Closed-form bounds for a C₂₂H₁₆ hydrocarbon with four hexagons in the Hubbard model

The molecule is C₂₂H₁₆, with the SMILES c1ccc(-c2ccc3cccc(-c4ccccc4)c3c2)cc1. Its 22 carbons, numbered in that order, have one π orbital each, and the 25 bonds are 1–2–…–18, 19–20, 21–22, 1–22, 4–21, 5–20, 8–19, 12–19 and 13–18. The Hamiltonian is H = −t Σ hᵢⱼ + U Σ nᵢ↑nᵢ↓, where hᵢⱼ = Σσ (c†ᵢσ cⱼσ + h.c.) hops along a bond. Here t = 1 and U = 1, so energies are in units of t.

We bracket E₀, the lowest energy of this finite lattice model with 22 π electrons, from the bond graph and its spectrum. Working figures are rounded, while bounds come from interval arithmetic.

Bounds are rounded outwards (lower ones down, upper ones up), and working figures to the nearest. Gaps and percentages come from the printed bounds.

The graph is bipartite, with the 11 atoms 1, 3, 5, 7, 9, 11, 13, 15, 17, 19 and 21 on one sublattice and 11 on the other, so by Lieb's theorem the ground state has spin 0. Its adjacency matrix A has no zero eigenvalues, and the eigenvalues are ±x, where y = x² solves y¹¹ − 25y¹⁰ + 266y⁹ − … − 144 = 0. So x = 2.4498, 2.1946, 2.0080, 1.6655, 1.4430, 1.1979, 1 (three times), 0.7862 and 0.4911. Dropping the repulsion gives E₀ ≥ −2Σx ≥ −30.473.

At half filling the repulsion equals 0.5Σ(nᵢ − 1)². Give each atom all of its repulsion and half of each hop. Its d neighbours act as one orbital with hopping √d/2, so that star's lowest energy is 0.25 − √(0.0625 + d). With 16 of degree 2 and six of degree 3, E₀ ≥ −16×1.1862 − 6×1.5000 = −27.9792.

Langer and Mattis's bound splits H − 5.5 by spin, into two copies of Tσ + 0.25Σsᵢ(nᵢσ − ½), where Tσ is one spin's hopping and sᵢ = 2nᵢ,−σ − 1 = ±1 is conserved. With s the diagonal matrix of those signs, each is at least −½tr√(A² + 0.0625 − 0.25(As + sA)). Changing sign on one sublattice reverses only the last term, so by concavity it can be dropped:
E₀ ≥ 5.5 − tr√(A² + 0.0625) ≈ 5.5 − 2(2.4625 + 2.2088 + 2.0235 + 1.6842 + 1.4645 + 1.2237 + 3×1.0308 + 0.8250 + 0.5511) = −25.5714, and the certified bound is E₀ ≥ −25.572.

From above, the free determinant has double occupancy 1/4 on each atom, so E₀ ≤ 5.5 − 2Σx ≤ −24.972.

The free determinant Φ can also be mixed with Σ(nᵢ↑ − ½)(nᵢ↓ − ½)Φ. Φ's bond orders pᵢⱼ = (sign A)ᵢⱼ are 0.660 (1–2), 0.677 (2–3), 0.617 (3–4), 0.374 (4–5), 0.560 (5–6), 0.666 (5–20), 0.735 (6–7), 0.548 (7–8), 0.556 (8–9), 0.518 (8–19), 0.711 (9–10), 0.619 (10–11), 0.666 (11–12), 0.387 (12–13), 0.509 (12–19), 0.613 (13–14), 0.678 (14–15), 0.659 (15–16) and 0.578 (19–20) up to symmetry. Before rounding, they have Σp⁴ = 3.944 over all pairs and Σp³ = 5.995 over bonds. By Wick's theorem the new state has norm² v = (22 + 2×3.944)/16 = 1.868, and lies (30.472 + 2×5.995)/(4v) = 5.683 above Φ. This two-state mixture has about −24.972 + 2.8415 − √(2.8415² + v), and gives E₀ ≤ −25.283.

With the two-state mixture, −25.572 ≤ E₀ ≤ −25.283, a gap of 1.1% of that state's binding energy from separate atoms. Redoing the closed-form constructions at other U gives:

U | E₀ ≥ | ≤ free determinant | ≤ two-state mixture | gap to the best of these
0.25 | −29.136 | −29.097 | −29.117 | 0.065%
0.5 | −27.875 | −27.722 | −27.803 | 0.26%
2 | −21.743 | −19.472 | −20.573 | 5.7%
3 | −18.748 | −13.972 | −16.119 | 16%
4 | −16.377 | −8.472 | −11.792 | 39%